The ground-state spin of Cr₉ as a ring of 9 with second-neighbour bonds

All 9 sites are Cr³⁺ (s = 3/2). H = Σ J Sᵢ·Sⱼ over 18 bonds (model values, cm⁻¹):
J = 12 on 1–3, 1–8, 2–4, 2–9, 3–5, 4–6, 5–7, 6–8, 7–9
J = 10 on 1–2, 1–9, 2–3, 3–4, 4–5, 5–6, 6–7, 7–8, 8–9
Without diagonalizing, which total spin from 1/2 to 27/2 has the least energy E(S)? M is the total Sᶻ.

Bounds are rounded outwards (lower ones down, upper ones up). Differences and the percentage come from the printed bounds.

Lieb–Mattis fails on the loop 1–2–3–1, with its 3 antiferromagnetic bonds. A best collinear state turns 2, 3, 6, 7 down and frustrates 1–8, 1–9, 2–3, 4–5, 6–7, 8–9, for an energy −445.5 + 2×139.5 = −166.5 and |M| = 3/2.

S(A) sums the spins on the sites A, and a ⊗ b → c gives the sizes of two spins and of their sum. In a coupled state Sᵢ acts as gᵢS(A) (projection theorem), with g = 1 at first. Joining A to B adds the energy K times the product S(A)·S(B), where K = Σ J gᵢgⱼ over the bonds between them:
  Align S(1,4,7) to 9/2: g = 1/3.
  Align S(2,5,8) to 9/2: g = 1/3.
  Align S(3,6,9) to 9/2: g = 1/3.
  S(1,4,7) with S(2,5,8), 9/2 ⊗ 9/2 → 5: product (30 − 24.75 − 24.75)/2 = −9.75, K = 3×10×(1/3)×(1/3) + 3×12×(1/3)×(1/3) = 22/3, energy −71.5; g scales by 1/2 and 1/2.
  S(1,2,4,5,7,8) with S(3,6,9), 5 ⊗ 9/2 → 1/2: product (0.75 − 30 − 24.75)/2 = −27, K = 6×12×(1/6)×(1/3) + 6×10×(1/6)×(1/3) = 22/3, energy −198.
So min E ≤ −71.5 − 198 = −269.5, with S = 1/2. A matrix-product state certifies E(1/2) ≤ −288.47. Any sector with a lower bound above that is out.

Split H − 65.5M into solvable pieces and their symmetry images, whose minima add up to a lower bound. M′ is a piece's own M:
  7 S₁·S₃ − 14M′ is least at 3/2 ⊗ 3/2 → 1: 7×(−2.75) − 14×1 = −33.25; likewise S₁·S₈, S₂·S₄, S₂·S₉, S₃·S₅, S₄·S₆, S₅·S₇, S₆·S₈ and S₇·S₉
  2.5 S(1,2,3)² − 12.5M′ is least at spin 3/2: 2.5×3.75 − 12.5×(3/2) = −9.375 [9 images]
Bonds in several pieces get their full J: 2×5 = 10 on 1–2; 7 + 5 = 12 on 1–3 (and bonds equivalent by symmetry). The pieces' fields total 2×14 + 3×12.5 = 65.5 on every site. Subtract the squares' s(s+1) terms, 253.125. The sum is −9×33.25 − 9×9.375 − 253.125 = −636.75, so at M = S, E(S) ≥ −636.75 + 65.5S. That reaches −288.47 at S ≈ 5.32, and excludes S ≥ 11/2.

A moment bound minimizes ⟨H⟩ requiring only ⟨O†O⟩ ≥ 0 for spin polynomials O of a given degree (at degree 3, scalars and vectors on connected sites), and that S² acts as S(S+1) in the moments used. Optimality adds two facts about a sector's lowest state: ⟨[H, Sᵢ·Sⱼ×Sₖ]⟩ = 0, and ⟨[O, [H, O]]⟩ ≥ 0 for O = Σ c Sᵢ·Sⱼ. Certified bounds on E(S) (costs are for S = 1/2), with a dash where one wasn't run:
S | multiplets | degree 1 (4 moments, <0.1 s) ≥ | degree 2 (54, <0.1 s) ≥ | + optimality (54, <0.1 s) ≥ | + degree 3 (368, 0.4 s) ≥ | trial ≤
1/2 | 2400 | −368.51 | −297.84 | −296.62 | −291.67 | −288.47
3/2 | 4269 | −357.51 | −287.23 | −286.03 | −281.28 | −277.91
5/2 | 5256 | −339.17 | −269.30 | – | – | –
7/2 | 5300 | −313.51 | −243.95 | – | – | –
9/2 | 4600 | −280.51 | – | – | – | –
The spins not listed are already excluded.

Degree 1 removes S = 9/2; degree 2 removes S = 3/2, 5/2 and 7/2. E(1/2) is enclosed to 3.2 cm⁻¹ (1.1% of 288.47). So the ground state has S = 1/2, and not the collinear 3/2. The lowest level of another spin lies between −281.28 + 288.47 = 7.19 and −277.91 + 291.67 = 13.76 cm⁻¹ higher.

Uncertified, symmetrized ⟨Sᵢ·Sⱼ⟩ at S = 1/2 in the last relaxation (trial state in brackets), for one bond of each symmetry class: −0.99 (−1.17) on 1–2, −1.88 (−1.70) on 1–3.